The dipole moment μ_z of salicylaldehyde from energy bounds alone

Salicylaldehyde, C₇H₆O₂, has the SMILES O=Cc1ccccc1O, whose order numbers its heavy atoms. It is held planar, with these (y, z) in Å: O1 (0.17, 3.03), C2 (0.90, 2.03), C3 (0.41, 0.66), C4 (1.32, −0.42), C5 (0.86, −1.73), C6 (−0.52, −1.97), C7 (−1.44, −0.93), C8 (−0.99, 0.40), O9 (−1.89, 1.39), H on O9 (−1.39, 2.25). The other hydrogens lie on the outer bisectors, with C–H = 1.09 Å. Ĥ is the Coulomb Hamiltonian of 10 π electrons (54 more are frozen) in 8 orbitals: π₁² π₂² π₃² π₄² π₅² of Hartree–Fock (RHF) in 6-31G, and the lowest 3 of the 4 virtual π combinations closest to the STO-3G space. Its rounded integrals define a finite-basis problem, not the continuum one. Energies are in mEh, with totals counted from E(RHF) = −418.124 Eh. The Fock levels are π₁ −608 (39% on O9), π₂ −548 (43% on O1), π₃ −492 (22% on C5), π₄ −367 (27% on C3), π₅ −329 (30% on C5), π₆ 124 (29% on C2), π₇ 218 (27% on C8) and π₈ 275 (30% on C2). Percentages are uncertified weights of orbitals on atoms and, below, of vectors in excitations i → a of the RHF determinant (only the largest are listed).

ψ is the lowest of 1176 ¹A′ states (in Cs), and A is the dipole moment μ_z, Σqz over all charges q, about the centre of nuclear charge (in D). Operators are projected on these states. Enclose ⟨A⟩ in ψ from the concavity of the lowest energy of Ĥ + λA, using a sharp floor under the second level and these trial states, found anew at each λ in fixed orbitals: configuration interaction truncated by excitation rank. Bounds are rounded outwards. Widths are taken from the printed bounds; other table entries, intermediate steps and diagnostics use unrounded values.

As exceptions, the worked example's bounds on ⟨A⟩, its δ, each λ* and ratios quoted in the text come from the printed numbers. The Ritz bound U is rounded up, and Temple's L down.

Shell by shell, RHF gives 2.162 (frozen electrons) − 2×3.405 (π₁) − 2×9.046 (π₂) + 2×3.166 (π₃) + 2×3.226 (π₄) + 2×3.283 (π₅) ≈ −3.39. A's spectrum lies between A₋ = −47.7 and A₊ = 51.3. With ψ as a trial state, the lowest ¹A′ level of Ĥ + λ(A + 3.4) obeys E₀(λ) ≤ E₀(0) + λ(⟨A⟩ + 3.4). So ⟨A⟩ is enclosed by a Ritz bound U ≥ E₀(0) and Temple's L = E − σ²/(β − E) ≤ E₀(±λ), where E and σ are a trial state's mean energy and spread. β is the second level (at λ = 0, 67% π₅ → π₆) rounded down, and is proved by an untimed Cholesky factorization after lifting the lowest state. λ is in mEh per D.

CISDT (466 functions) has U = −63.9. At λ = 10, L = −73.37 − 59.779²/(129 + 73.37) ≈ −91.1, so ⟨A⟩ ≥ −3.4 + (−91.1 + 63.9)/10 ≈ −6.2. At λ = −10, L = −84.70 − 69.652²/(169 + 84.70) ≈ −103.9, so ⟨A⟩ ≤ −3.4 + (−63.9 + 103.9)/10 ≈ 0.6.
λ | E | σ | β | L | ⟨A⟩
−50 | −481.7 | 60.5 | −363 | −512.5 | ≤ 5.6
−20 | −132.8 | 65.2 | 119 | −149.7 | ≤ 0.9
−10 | −84.7 | 69.7 | 169 | −103.9 | ≤ 0.6
−5 | −70.8 | 70.0 | 179 | −90.5 | ≤ 2.0
−2 | −65.8 | 69.4 | 179 | −85.5 | ≤ 7.4
0 | −63.9 | 68.6 | 177 | −83.5 | –
2 | −63.2 | 67.4 | 173 | −82.5 | ≥ −12.7
5 | −64.5 | 65.1 | 161 | −83.3 | ≥ −7.3
10 | −73.4 | 59.8 | 129 | −91.1 | ≥ −6.2
20 | −122.5 | 46.9 | 24 | −137.6 | ≥ −7.1
50 | −584.9 | 64.8 | −492 | −630.1 | ≥ −14.8

Summed over excited states, the uncertified curvature −E₀″(0) is χ = 2×0.979²/244 (67% π₅ → π₆) + 2×3.67²/301 (64% π₄ → π₆) + 2×4.33²/372 (59% π₅ → π₇) + 2×3.55²/406 (20% π₂ → π₆) + … ≈ 0.291. If the uncertainty δ = U − L(0) = 19.6 and χ stayed constant, ±λ would give a width of 2δ/λ + χλ, which is least, 6.8, at λ* = √(39.2/0.291) ≈ 12. Of the actual 6.8, rounding aside, about 47% comes from the errors of L, 44% from curvature and the rest from the error of U.

For each trial space, trying round λ in a range set by λ*, the excitation gap and A's spread, and with the width in units of 0.694, the distance from RHF's −3.391 to the uncertified true −2.697:
trial | dimension | ms each | δ | λ* | best λ tried | lower | upper | width
RHF | 1 | <0.1 | 320 | 47 | 10, −20 | A₋ | 33 | 120
CISD | 136 | 1 | 25 | 13 | ±10 | −7.5 | 1.9 | 14
CISDT | 466 | 12 | 20 | 12 | ±10 | −6.2 | 0.6 | 9.8
CISDTQ | 901 | 64 | 0.70 | 2.2 | ±2 | −3.4 | −2.0 | 2.0
CISDTQ5 | 1126 | 120 | 0.31 | 1.5 | ±2 | −3.15 | −2.25 | 1.3

From CISDT to CISDTQ5, δ shrinks 65-fold and the width 7.6-fold. The RHF value, −3.391, is first excluded by CISDTQ5, and that proves that correlation in this space raises ⟨A⟩ by 0.24 to 1.15 D. ⟨A⟩ is negative, as CISDTQ is the first to prove. Of the uncertified shift, 0.694, changes of occupation (chiefly π₂ −0.044, π₄ −0.053, π₅ −0.049, π₆ +0.076 and π₇ +0.053) supply 0.091. The other 0.603 is off-diagonal, A_pq times the density matrix, with its largest terms from π₄–π₆ (2×4.22×0.0513 ≈ 0.43), π₅–π₇ (2×3.46×(−0.0228) ≈ −0.16) and π₂–π₆ (2×1.42×0.0377 ≈ 0.11).